Projector identities for a valence-bond solid on a graph of six sites and six bonds

H is a sum over bonds i–j of polynomials in x = Sᵢ·Sⱼ (ħ = 1). Enclose its lowest eigenvalue E₀ for
  (a) spins 1, 1, 1, 2, 1, 1, with x² + 3x on 1–2, 1–3, 3–5; x² + 6x on 2–4, 4–5; x on 4–6
  (b) spins 1, 1, 1, 5/2, 1, 3/2, with x² + 2x on 1–2, 1–3, 3–5; 2x² + 9x on 2–4, 4–5; 4x on 4–6
  (c) spins 1, 1, 1, 5/2, 1, 3/2, with x² + 4x on 1–2, 1–3, 3–5; 2x² + 9x on 2–4, 4–5; 4x on 4–6
  (d) spins 1, 1, 1, 2, 1, 1, with x² + 5x on 1–2, 1–3, 3–5; x² + 4x on 2–4, 4–5; x on 4–6

(a) On a bond of total spin S, x = [S(S+1) − sᵢ(sᵢ+1) − sⱼ(sⱼ+1)]/2, which gives each term's whole spectrum:
bonds | S | x | term
1–2, 1–3, 3–5 | 0, 1, 2 | −2, −1, 1 | −2, −2, 4
2–4, 4–5 | 1, 2, 3 | −3, −1, 2 | −9, −5, 16
4–6 | 1, 2, 3 | −3, −1, 2 | −3, −1, 2
The least values give E₀ ≥ 3·(−2) + 2·(−9) − 3 = −27.

Following Affleck, Kennedy, Lieb and Tasaki, split each spin s into 2s spins ½, put m singlets on each bond, and symmetrize each site. A bond then has S ≤ sᵢ + sⱼ − m. Expanding this state in coherent states shows that its ⟨x⟩ is (sᵢ + 1)(sⱼ + 1) times the mean of Ωᵢ·Ωⱼ for unit vectors with the weight Π(1 − Ωᵢ·Ωⱼ)ᵐ. On a bond in no loop, that mean is −m/(m + 2). On a loop of L single bonds it is (u + uᴸ⁻¹)/(1 + 3uᴸ), with u = −1/3. In the valence-bond state,
  1–2, 1–3, 3–5: m = 1 and S ≤ 1, so (x + 2)(x + 1) = x² + 3x + 2 vanishes and the term is −2
  2–4, 4–5: m = 1 and S ≤ 2, so (x + 3)(x + 1) = x² + 4x + 3 vanishes and the term is −3 + 2x, with ⟨x⟩ = 2·3·(−13/40) = −39/20
  4–6: m = 2 and S ≤ 1, so x = −3 and the term is −3
This gives ⟨H⟩ = 3·(−2) + 2·(−69/10) − 3 = −114/5 = −22.8.

Hence −27 ≤ E₀ ≤ −22.8, a gap of 21% of the combined range of the leftover multiples of x (20). Numerically (uncertified) E₀ ≈ −23.7519, so the lower bound has 77% of the slack.

(b) The spectra are
bonds | S | x | term
1–2, 1–3, 3–5 | 0, 1, 2 | −2, −1, 1 | 0, −1, 3
2–4, 4–5 | 3/2, 5/2, 7/2 | −7/2, −1, 5/2 | −7, −7, 35
4–6 | 1, 2, 3, 4 | −21/4, −13/4, −1/4, 15/4 | −21, −13, −1, 15
The least values give E₀ ≥ 3·(−1) + 2·(−7) − 21 = −38.

In the valence-bond state,
  1–2, 1–3, 3–5: m = 1 and S ≤ 1, so (x + 2)(x + 1) = x² + 3x + 2 vanishes and the term is −2 − x, with ⟨x⟩ = 2·2·(−13/40) = −13/10
  2–4, 4–5: m = 1 and S ≤ 5/2, so (2x + 7)(x + 1) = 2x² + 9x + 7 vanishes and the term is −7
  4–6: m = 3 and S ≤ 1, so x = −21/4 and the term is −21
This gives ⟨H⟩ = 3·(−7/10) + 2·(−7) − 21 = −371/10 = −37.1.

Hence −38 ≤ E₀ ≤ −37.1, a gap of 10% of the combined range of the leftover multiples of x (9). Numerically E₀ ≈ −37.1492, so the lower bound has 95% of the slack.

(c) The spectra are
bonds | S | x | term
1–2, 1–3, 3–5 | 0, 1, 2 | −2, −1, 1 | −4, −3, 5
2–4, 4–5 | 3/2, 5/2, 7/2 | −7/2, −1, 5/2 | −7, −7, 35
4–6 | 1, 2, 3, 4 | −21/4, −13/4, −1/4, 15/4 | −21, −13, −1, 15
The least values give E₀ ≥ 3·(−4) + 2·(−7) − 21 = −47.

In the valence-bond state,
  1–2, 1–3, 3–5: m = 1 and S ≤ 1, so (x + 2)(x + 1) = x² + 3x + 2 vanishes and the term is −2 + x, with ⟨x⟩ = 2·2·(−13/40) = −13/10
  2–4, 4–5: m = 1 and S ≤ 5/2, so (2x + 7)(x + 1) = 2x² + 9x + 7 vanishes and the term is −7
  4–6: m = 3 and S ≤ 1, so x = −21/4 and the term is −21
This gives ⟨H⟩ = 3·(−33/10) + 2·(−7) − 21 = −449/10 = −44.9.

Hence −47 ≤ E₀ ≤ −44.9, a gap of 23% of the combined range of the leftover multiples of x (9). Numerically E₀ ≈ −44.9269, so the lower bound has 99% of the slack.

(d) The spectra are
bonds | S | x | term
1–2, 1–3, 3–5 | 0, 1, 2 | −2, −1, 1 | −6, −4, 6
2–4, 4–5 | 1, 2, 3 | −3, −1, 2 | −3, −3, 12
4–6 | 1, 2, 3 | −3, −1, 2 | −3, −1, 2
The least values give E₀ ≥ 3·(−6) + 2·(−3) − 3 = −27.

In the valence-bond state,
  1–2, 1–3, 3–5: m = 1 and S ≤ 1, so (x + 2)(x + 1) = x² + 3x + 2 vanishes and the term is −2 + 2x, with ⟨x⟩ = 2·2·(−13/40) = −13/10
  2–4, 4–5: m = 1 and S ≤ 2, so (x + 3)(x + 1) = x² + 4x + 3 vanishes and the term is −3
  4–6: m = 2 and S ≤ 1, so x = −3 and the term is −3
This gives ⟨H⟩ = 3·(−23/5) + 2·(−3) − 3 = −114/5 = −22.8.

Hence −27 ≤ E₀ ≤ −22.8, a gap of 23% of the combined range of the leftover multiples of x (18). Numerically E₀ ≈ −22.9183, so the lower bound has 97% of the slack.